Extended Bose–Hubbard model on the sawtooth chain at filling 1

Each site of the infinite sawtooth chain (a base chain of A sites, with a tip B joined to both ends of each base bond) holds any number of bosons, n = b†b. An A site (1/2 of all) has 2 tip bonds and 2 base bonds, and a B site has 2 tip bonds.
H = −Σ_tip K_ij − Σ_base K_ij + (3/2) Σ_tip n_i n_j + (3/2) Σ_base n_i n_j + Σ u_i, with K_ij = b_i†b_j + h.c. and u = 6n(n − 1).
Bound e, the lowest energy per site at mean density ⟨n⟩ = 1.

Bounds and percentage ranges are rounded outwards (lower ends down, upper ends up). Gaps and other percentages come from the printed numbers.

Anderson's bound writes H as a sum of overlapping cluster Hamiltonians h, each at least its lowest level. A chemical potential handles the density: replacing u by v = u − 6n shifts e by −6. Each h conserves N = Σ n, so small N can be diagonalized (levels at or near the minimum are rounded down, to certified floors). For the tail of large N, h is bounded by a sum of one-site floors, since ±K_ij ≤ n_i + n_j, and n_i n_j ≥ 0.
A tip bond, from A to B, has h = −K₁₂ + (3/2)n₁n₂ + ¼v₁ + ½v₂. On |0, 2⟩, |1, 1⟩, |2, 0⟩ it is [0, −√2, 0; −√2, −3, −√2; 0, −√2, 0]. For N = 0…3 the lowest levels are 0, −3.5, −4.0001, −1.8. For whole n the floor is 1.5n² − 4n ≥ 2n − 6 on A and 3n² − 7n ≥ 2n − 6 on B, so h ≥ 2N − 12, which is at least −4 from N = 4 on.
A base bond has h = −K₁₂ + (3/2)n₁n₂ + ¼(v₁ + v₂). On |1, 1⟩, |2, 0⟩ (symmetrized) it is [−3/2, −2; −2, 0]. For N = 0…4 the lowest levels are 0, −2.5, −2.8861, −1.041, 3.023. For whole n the floor is 1.5n² − 4n ≥ 3n − 8 on each end, so h ≥ 3N − 16, which is at least −1 from N = 5 on.
So e ≥ 6 − 4.0001 + 1/2 × (−2.8861) ≥ 0.556.

For the star of bonds around an A site, let h be 0.84u − 7.54n at the centre, plus the mean of 0.68u − 6.68n − 1.5K + 3n n_centre over its 2 tip neighbours, plus the mean of 0.12u − 1.22n − K + 1.5n n_centre over its 2 base neighbours. For N = 0…7 the lowest levels are 0, −7.858, −10.386, −12.172, −12.4267, −12.4258, −12.044, −11.373, and none is below −10.397 from there to N = 17. For whole n the floor is 5.04n² − 15.08n ≥ 2n − 14 on the centre, 2.04n² − 6.13n ≥ 2n − 8.1 on each of 2 tips and 0.36n² − 1.47n ≥ 2n − 8.35 on each of 2 tips, so h ≥ 2N − 46.9, which is at least −10.9 from N = 18 on.
For the star of bonds around a B site, let h be 0.32u − 1.94n at the centre, plus the mean of 0.04u + 0.14n − 0.5K over its 2 tip neighbours. For N = 0…6 the lowest levels are 0, −2, −2.098, −2.1027, −1.977, −1.74, −1.381. For whole n the floor is 1.92n² − 4.36n ≥ 0.4n − 2.84 on the centre and 0.12n² − 0.3n ≥ 0.4n − 1.02 on each of 2 tips, so h ≥ 0.4N − 4.88, which is at least −2.08 from N = 7 on.
The stars add up to H with u replaced by u − 8.62n, so e ≥ 8.62 + 1/2 × (−12.4267) + 1/2 × (−2.1027) ≥ 1.355.

Trial states bound e from above. The best Gutzwiller product of one-site states that was found has probabilities P(0), P(1), … ≈ 0.160, 0.744, 0.094, 0.002, <0.001, … with |⟨b⟩| = 0.74 on A, and 0.035, 0.868, 0.096, 0.001, <0.001, … with |⟨b⟩| = 0.60 on B. From its unrounded amplitudes, on-site energy 1.1899, neighbours' interaction 2.1533 and hopping −1.4411 give e ≤ 1.903. Products of clusters of 2 sites, holding 1/2 of the tip bonds, give 1.813. A pair gas starts from n = 1 everywhere, with energy 2.25. Exciting a bond to (|2, 0⟩ + |0, 2⟩)/√2 costs Δ = 21/2, with matrix element τ = 2 on tip and base bonds. Let ψ be the square root of a distribution that excites disjoint bonds with weight y² each, y = 0.17 and 0.16. As ψ ≥ 0 and no off-diagonal element of H is positive, other hops can be dropped, and a bond that is excited with probability w adds at most w(Δ − 2τ/y). The monomer–dimer recursion gives w ≥ 0.02548 and 0.02146. With 1 and 1/2 bonds per site that adds at most −0.487, so e ≤ 1.763. Matrix-product states of bond dimension 2, 4, 8 and 12 give 1.655, 1.511, 1.505 and 1.504.

In the table, a cluster's bonds first have equal weights within a class, each with its share of its ends. Then each u, n, K_ij and n_i n_j gets its own weight. The chemical potential is optimized for every entry. Sectors up to the listed N (lower for a row's smaller clusters) are certified one by one, on symmetric states, which hold the lowest level by Perron–Frobenius. A double star is a bond and every bond that touches it. A star's rim is the bonds among its tips. 'With all neighbours' adds every adjacent site, and all bonds among them. An asterisk means that the tail's floor is reached, so a higher N could do better. Gaps from the reweighted bounds to 1.504 are relative to T = 1.55, the size of the hopping energy in the matrix-product state.
clusters | sites | N ≤ | states in the largest sector | e ≥ (equal) | e ≥ (reweighted) | gap | seconds
bonds | 2, 2 | 24 | 25 | 0.556 | 0.587 | 59% | 0.1
triangles | 3 | 8 | 25 | 1.111 | 1.111 | 25% | 0.04
stars | 5, 3 | 16 | 1485 | 1.255 | 1.356 | 9.5% | 0.9
stars with their rims | 5, 3 | 16 | 2445 | 1.249 | 1.388 | 7.5% | 2
double stars | 5, 7 | 21 | 148148 | 1.365 | 1.447 | 3.7% | 190
triangles with all neighbours | 7 | 21 | 148148 | 1.381 | 1.451 | 3.4% | 130
bonds with all neighbours | 5, 7 | 21 | 148148 | 1.357 | 1.451* | 3.4% | 110

Once averaged over the lattice's symmetries, a state has the same ⟨n⟩, ⟨u⟩ and ⟨K⟩ throughout each class, and reweighting exploits that. The optimum of the equally weighted triangles with all neighbours has these uncertified averages:
part | averages | its best share of the class's u or K
α: 2 A sites of degree 4 | ⟨n⟩ = 0.93, ⟨u⟩ = 1.03 | 0.93
β: 1 B site of degree 2 | ⟨n⟩ = 1.04, ⟨u⟩ = 0.97 | 0.50
γ: 2 B sites of degree 2 | ⟨n⟩ = 1.05, ⟨u⟩ = 1.14 | 0.50
δ: 2 A sites of degree 2 | ⟨n⟩ = 1.00, ⟨u⟩ = 1.15 | 0.07
2 tip bonds α–β | ⟨K⟩ = 1.04 | 0.42
1 base bond α–α | ⟨K⟩ = 1.03 | 0.45
2 tip bonds α–γ | ⟨K⟩ = 1.11 | 0.49
2 base bonds α–δ | ⟨K⟩ = 1.27 | 0.55
2 tip bonds γ–δ | ⟨K⟩ = 1.28 | 0.09
After reweighting, ⟨u⟩ = 1.08 to 1.09 on A sites, ⟨u⟩ = 1.08 on B sites, ⟨K⟩ = 1.10 on tip bonds and ⟨K⟩ = 1.17 on base bonds. Leaving the weights of n, of u or of the bonds unoptimized gives 1.443, 1.407 or 1.397. With all weights free, also making equivalent sites agree on every P(n) up to n = 4 adds nothing visible. Thus 1.451 ≤ e ≤ 1.504, and the Gutzwiller bound is too high by 25% to 30% of T.

With the hopping scaled by s, using reweighted stars with their rims:
s | e ≥ | Gutzwiller e ≤ | its largest |⟨b⟩|
1/4 | 2.207 | 2.250 | 0
1/2 | 2.059 | 2.250 | 0
3/4 | 1.784 | 2.189 | 0.56
5/4 | 0.902 | 1.493 | 0.82
3/2 | 0.353 | 1.010 | 0.86
2 | −0.868 | −0.099 | 0.91
As e is concave in s, the true hopping energy at s = 1 is at least (0.353 − 1.504)/0.5 = −2.302 and at most (1.504 − 1.784)/0.25 = −1.12.